A characteristic polynomial for the three-state quantum Potts model on a tetrahedron

The bonds ⟨ij⟩ are 1–2, 1–3, 1–4, 2–3, 2–4, 3–4. Each site has one of three colours. A bond with equal colours has energy J, and each change of one site's colour has amplitude −h. Enclose the lowest eigenvalue E₀ for
  (a) J = 4; h = 1
  (b) J = −4; h = 1
  (c) J = 3; h = 2
  (d) J = −1; h = 2

Bounds are rounded outwards (lower ones down, upper ones up). Percentages come from the rounded numbers as printed.

(a) No off-diagonal element is positive, so by Perron–Frobenius some ground state is nonnegative and has every symmetry. Up to the site permutations (1 2 3 4) and (1 2), and renaming the colours, the amplitudes (with their weights) are ψ₁ on AAAA (3), ψ₂ on AAAB (24), ψ₃ on AABB (18), ψ₄ on AABC (36). The weight w counts the configurations that share an amplitude. H is symmetric for the squared norm Σ wψ², and ⟨H⟩ = Σ wψ(Hψ)/Σ wψ². On the amplitudes, H acts as
  (Hψ)₁ = 24ψ₁ − 8ψ₂
  (Hψ)₂ = −ψ₁ + 11ψ₂ − 3ψ₃ − 3ψ₄
  (Hψ)₃ = −4ψ₂ + 8ψ₃ − 4ψ₄
  (Hψ)₄ = −2ψ₂ − 2ψ₃
The sums of the principal minors, size by size, are 24 + 11 + 8 = 43; 256 + 192 + 76 − 6 − 8 = 510; 1760 − 144 − 192 − 184 = 1240; −4352. So q(x) = det(x − H) = x⁴ − 43x³ + 510x² − 1240x − 4352.

Expand about a whole number just below the spectrum: q(−2 + u) = u⁴ − 51u³ + 792u² − 3828u + 528. The roots u are real because H is Hermitian, and positive because the signs alternate. With cₖ the coefficient of uᵏ, Σ 1/u = −c₁/c₀ and Σ 1/u² = (c₁² − 2c₀c₂)/c₀², and each sum exceeds the term of the lowest root. Σ 1/u = 29/4 gives E₀ ≥ −1.8621 (Newton's step), and Σ 1/u² = (3828² − 2·528·792)/528² gives E₀ ≥ −2 + 528/√13817232 ≥ −1.8580. The quotient of the sums is a weighted mean of the roots, so E₀ ≤ −2 + 3828·528/13817232 ≤ −1.8537. The trial state ψ = (1, 4, 6, 11) has Hψ = (−8, −8, −12, −20) and ⟨H⟩ = (−24 − 768 − 1296 − 7920)/(3 + 384 + 648 + 4356) = −1112/599 ≤ −1.8564.

Hence −1.8580 ≤ E₀ ≤ −1.8564, a gap of 0.027% of the trial energy's depth below the best unsymmetrized configuration (at 4). Numerically (uncertified) E₀ ≈ −1.85793, so the upper bound has 96% of the slack.

(b) Now
  (Hψ)₁ = −24ψ₁ − 8ψ₂
  (Hψ)₂ = −ψ₁ − 13ψ₂ − 3ψ₃ − 3ψ₄
  (Hψ)₃ = −4ψ₂ − 8ψ₃ − 4ψ₄
  (Hψ)₄ = −2ψ₂ − 2ψ₃ − 8ψ₄
The minors add to −24 − 13 − 8 − 8 = −53; 304 + 192 + 192 + 92 + 98 + 56 = 934; −2144 − 2288 − 1344 − 632 = −6408; 14720. So q(x) = x⁴ + 53x³ + 934x² + 6408x + 14720.

Now q(−25 + u) = u⁴ − 47u³ + 709u² − 3417u + 770. Σ 1/u = 3417/770 gives E₀ ≥ −24.7747, and Σ 1/u² = (3417² − 2·770·709)/770² gives E₀ ≥ −25 + 770/√10584029 ≥ −24.7634. Their quotient gives E₀ ≤ −25 + 3417·770/10584029 ≤ −24.7514. The trial state ψ = (12, 1, 0, 0) has Hψ = (−296, −25, −4, −2) and ⟨H⟩ = (−10656 − 600)/(432 + 24) = −469/19 ≤ −24.6842.

Hence −24.7634 ≤ E₀ ≤ −24.7514, a gap of 1.6% of the upper bound's depth below the best unsymmetrized configuration (at −24). Numerically E₀ ≈ −24.7632, so the upper bound has 98% of the slack.

(c) Now
  (Hψ)₁ = 18ψ₁ − 16ψ₂
  (Hψ)₂ = −2ψ₁ + 7ψ₂ − 6ψ₃ − 6ψ₄
  (Hψ)₃ = −8ψ₂ + 6ψ₃ − 8ψ₄
  (Hψ)₄ = −4ψ₂ − 4ψ₃ − 5ψ₄
The minors add to 18 + 7 + 6 − 5 = 26; 94 + 108 − 90 − 6 − 59 − 62 = −15; −300 − 902 − 1116 − 722 = −3040; −11012. So q(x) = x⁴ − 26x³ − 15x² + 3040x − 11012.

Now q(−11 + u) = u⁴ − 70u³ + 1569u² − 11392u + 2980. Σ 1/u = 2848/745 gives E₀ ≥ −10.7385, and Σ 1/u² = (11392² − 2·2980·1569)/2980² gives E₀ ≥ −11 + 2980/√120426424 ≥ −10.7285. Their quotient gives E₀ ≤ −11 + 11392·2980/120426424 ≤ −10.7181. The trial state ψ = (2, 4, 5, 6) has Hψ = (−28, −42, −50, −66) and ⟨H⟩ = (−168 − 4032 − 4500 − 14256)/(12 + 384 + 450 + 1296) = −3826/357 ≤ −10.7170.

Hence −10.7285 ≤ E₀ ≤ −10.7181, a gap of 0.076% of the upper bound's depth below the best unsymmetrized configuration (at 3). Numerically E₀ ≈ −10.7284, so the upper bound has over 99% of the slack.

(d) Now
  (Hψ)₁ = −6ψ₁ − 16ψ₂
  (Hψ)₂ = −2ψ₁ − 5ψ₂ − 6ψ₃ − 6ψ₄
  (Hψ)₃ = −8ψ₂ − 2ψ₃ − 8ψ₄
  (Hψ)₄ = −4ψ₂ − 4ψ₃ − 9ψ₄
The minors add to −6 − 5 − 2 − 9 = −22; −2 + 12 + 54 − 38 + 21 − 14 = 33; 292 + 162 + 84 + 166 = 704; −548. So q(x) = x⁴ + 22x³ + 33x² − 704x − 548.

Now q(−19 + u) = u⁴ − 54u³ + 945u² − 5568u + 4164. Σ 1/u = 464/347 gives E₀ ≥ −18.2522, and Σ 1/u² = (5568² − 2·4164·945)/4164² gives E₀ ≥ −19 + 4164/√23132664 ≥ −18.1343. Their quotient gives E₀ ≤ −19 + 5568·4164/23132664 ≤ −17.9977. The trial state ψ = (8, 6, 5, 5) has Hψ = (−144, −106, −98, −89) and ⟨H⟩ = (−3456 − 15264 − 8820 − 16020)/(192 + 864 + 450 + 900) = −7260/401 ≤ −18.1047.

Hence −18.1343 ≤ E₀ ≤ −18.1047, a gap of 0.24% of the trial energy's depth below the best unsymmetrized configuration (at −6). Numerically E₀ ≈ −18.1300, so the upper bound has 85% of the slack.